Lower bounds from smaller clusters, for charges (−2, +3, −1, −1) of masses (2, 1.5, 1, 1) in a plane

Four point charges move in a continuous plane, with H = Σ pᵢ²/2mᵢ + Σᵢ<ⱼ qᵢqⱼ/rᵢⱼ and ħ = 1. Particles 1 to 4 have charges −2, +3, −1, −1 and masses 2, 1.5, 1, 1. E is the bottom of the spectrum, at zero total momentum, with identical particles symmetric in space. Labels such as 12 name groups of particles. Bound E by splitting H.

Bounds are rounded outwards (lower ones down, upper ones up). Gaps, and percentages of them, come from the printed numbers.

If H is split into pieces, E is at least the sum of their ground energies. An attraction −g/r with kinetic energy νk²/2, where the momentum k is conjugate to the separation, has the ground energy −2g²/ν. An isolated pair has ν = 1/mᵢ + 1/mⱼ:
attracting pairs | g | ν | energy alone
12 | 6 | 7/6 | −432/7
23, 24 | 3 | 5/3 | −10.8

Drop the repulsions (13, 14, 34) and divide each particle's kinetic energy equally among its attractions. Rounded down, the pairs get ν₁₂ = 13/18; ν₂₃ = ν₂₄ = 11/9, so E ≥ −2[36/(13/18) + 2 × 9/(11/9)] ≥ −129.15. Better, particle 2 gives all to 12. Then ν₁₂ = 7/6; ν₂₃ = ν₂₄ = 1, and E ≥ −2[36/(7/6) + 2 × 9/1] ≥ −97.72.

At zero total momentum p₁ can be eliminated, and any combination Σcₙpₙ with cⱼ − cᵢ = 1 (and c₁ = 0) is conjugate to the separation of i and j. A semidefinite program picks
k₁₂ = p₂ + 0.53p₃ + 0.53p₄, ν₁₂ = 1.146
k₂₃ = −0.08p₂ + 0.92p₃ + 0.07p₄, ν₂₃ = 1.38
k₂₄ = −0.08p₂ + 0.07p₃ + 0.92p₄, ν₂₄ = 1.38
To three decimals, Σνk² is 1.164p₂² + 1.497p₃² + 1.497p₄² + 0.996p₂·p₃ + 0.996p₂·p₄ + 0.999p₃·p₄, and twice the kinetic energy is 1.167p₂² + 1.5p₃² + 1.5p₄² + p₂·p₃ + p₂·p₄ + p₃·p₄. Unrounded, the latter minus the former is positive semidefinite. So E ≥ −2[36/1.146 + 2 × 9/1.38] ≥ −88.92.

A triple can also keep part of a repulsion. Each takes a positive part of the kinetic form, which fixes its three ν (rounded here, with their shares of the isolated values; the rest of each is spent in triples that lack that pair). Its energy is at least inf (hφ)/φ for its Hamiltonian h and any φ > 0 (Barta). Here log φ is a polynomial of 255 terms in compactified distances, and Bernstein expansions verify the infimum. With optimized shares:
123 (and likewise 124): potential −3/r₁₂ − 2.16/r₂₃ + 2/r₁₃, with ν₁₂ = 0.5832 (50%), ν₂₃ = 0.8385 (50%), ν₁₃ = 0.5729 (38%). Its pair 12 alone would have −30.86, and the triple is above −31.311.
234: potential −0.84/r₂₃ − 0.84/r₂₄ + 1/r₃₄, with ν₂₃ = 0.7353 (44%), ν₂₄ = 0.7353 (44%), ν₃₄ = 0.8713 (44%). Its pair 23 alone would have −1.919, and the triple is above −1.977.
So E ≥ −2 × 31.311 − 1.977 ≥ −64.60.

From above, 200 correlated Gaussians give E ≤ −63.82, in ball arithmetic. Relative to that energy:
pieces | E ≥ | gap | seconds
pairs, equal shares | −129.15 | 102% | –
pairs, tuned shares | −97.72 | 53% | –
pairs, mixed momenta | −88.92 | 39% | 0.02
triples | −64.60 | 1.2% | 55
Thus −64.60 ≤ E ≤ −63.82, from the row for triples. Triples close 97% of the gap that pairs leave.

The rest is uncertified. The triples' own trial energies add up to −64.21, so up to about 50% of their gap comes from bounding them, and the rest from the splitting. With the repulsions dropped, the best triples would give about −87.9. In the Gaussian state the repulsion is 9.60 (13, 14) and 1.10 (34), or 43% of the pairs' gap of 25.10. Each triple's mean in that state exceeds its bound. The last column is the loss, relative to |E|, of the best splitting without that triple and its copies.
triple | mean | excess, over all copies | loss without it
123 (×2) | −31.007 | 0.608 | 30%
234 | −1.811 | 0.166 | 2.3%

The relaxations' optimal ⟨1/r⟩, beside the Gaussian state's:
pairs | coupling | pairs' optimum | triples' optimum | Gaussians
12 | −6 | 20.9 | 20 | 20.4
13, 14 | +2 | dropped | 2.4 | 2.40
23, 24 | −3 | 8.70 | 2.8 | 2.62
34 | +1 | dropped | 0.94 | 1.10